Ground-state phase diagram of the Ising model on the triangular lattice

The infinite triangular lattice consists of the integer points (x, y), with metric R² = x² + xy + y². Each site has a spin σ = ±1, and H = Σ J σᵢσⱼ + Σ Y σᵢσⱼσₖσₗ, counting each pair once, with couplings labelled by symmetry class. Y acts on every image of the 4-site cluster (0,0), (1,0), (2,0), (0,1) (12 per site).

class | R² | example | pairs per site
1 | 1 | (0,0) to (1,0) | 3

Bound the ground-state energy per site, E₀, for all real J₁ and Y.

With spatial averages C = ⟨σᵢσⱼ⟩ and U = ⟨σᵢσⱼσₖσₗ⟩, the energy per site is E = 3J₁C₁ + 12YU. An inequality that holds in every state of a small cluster can be averaged over all the cluster's symmetry images. That makes it a linear constraint on these moments in any configuration, periodic or not. Below, a, b, c, … are the values on a cluster's sites, in order, and brackets give the classes of their pairs.

On the equilateral triangle a (0,0), b (1,0), c (0,1) [all pairs in class 1], ⟨(a+b+c)²⟩ = 3 + 6C₁ ≥ 1, as the sum is odd, so L₁ = 1 + 3C₁ ≥ 0.
On the 4-site cluster a (0,0), b (1,0), c (2,0), d (0,1), add these lines, whose means follow the arrows:
  −(ad + bc) → −2C₁
  abcd → U
Over 2⁴ states the least sum is −1, so L₂ = 1 − 2C₁ + U ≥ 0.
On a (0,−1), b (−1,0), c (0,0), d (1,0), e (0,1), add:
  ab + de → 2C₁
  −(abcd + abce + acde + bcde) → −4U
Over 2⁵ states the least sum is −2, so L₃ = 1 + C₁ − 2U ≥ 0.
On a (0,0), b (1,0), c (2,0), d (0,1), e (1,1), f (0,2), add:
  abcd + abce + abdf + adef + bcef + cdef → 6U
Over 2⁶ states the least sum is −2, so L₄ = 1 + 3U ≥ 0.

These enclose a polygon with 4 vertices. As E is linear, its least value at a vertex bounds E₀ from below.

vertex | k with Lₖ = 0 | C₁ | U | E
I | 2, 3 | 1 | 1 | 3J₁ + 12Y
II | 1, 4 | −1/3 | −1/3 | −J₁ − 4Y
III | 2, 4 | 1/3 | −1/3 | J₁ − 4Y
IV | 1, 3 | −1/3 | 1/3 | 4Y − J₁

Periodic structures realize these:
I: σ = +1 everywhere.
II: σ = −1 only where y ≡ 0 mod 2 (2-site cell).
III: σ = −1 only where y ≡ 0, 1 mod 4 (4-site cell).
IV: σ = −1 only where x − y ≡ 0, 1 mod 4 (4-site cell).

As all 4 are realized, the bound is always exact. A realized vertex is a ground state wherever no adjacent vertex (in brackets) is lower:
I: J₁ + 8Y ≤ 0 (III), J₁ + 2Y ≤ 0 (IV).
II: J₁ ≥ 0 (III), Y ≥ 0 (IV).
III: J₁ + 8Y ≥ 0 (I), J₁ ≤ 0 (II).
IV: J₁ + 2Y ≥ 0 (I), Y ≤ 0 (II).

The last table starts from the box in which each moment has its own range, and admits the Lₖ by cluster size. It counts the region's vertices and those that a structure realizes. The searches whose results were kept took 1 s.

inequalities | vertices | realized | relative area
none | 4 | 1 | 4.50
up to 3 sites | 4 | 1 | 3.00
up to 4 sites | 4 | 1 | 1.88
up to 5 sites | 4 | 2 | 1.38
up to 6 sites | 4 | 4 | 1.00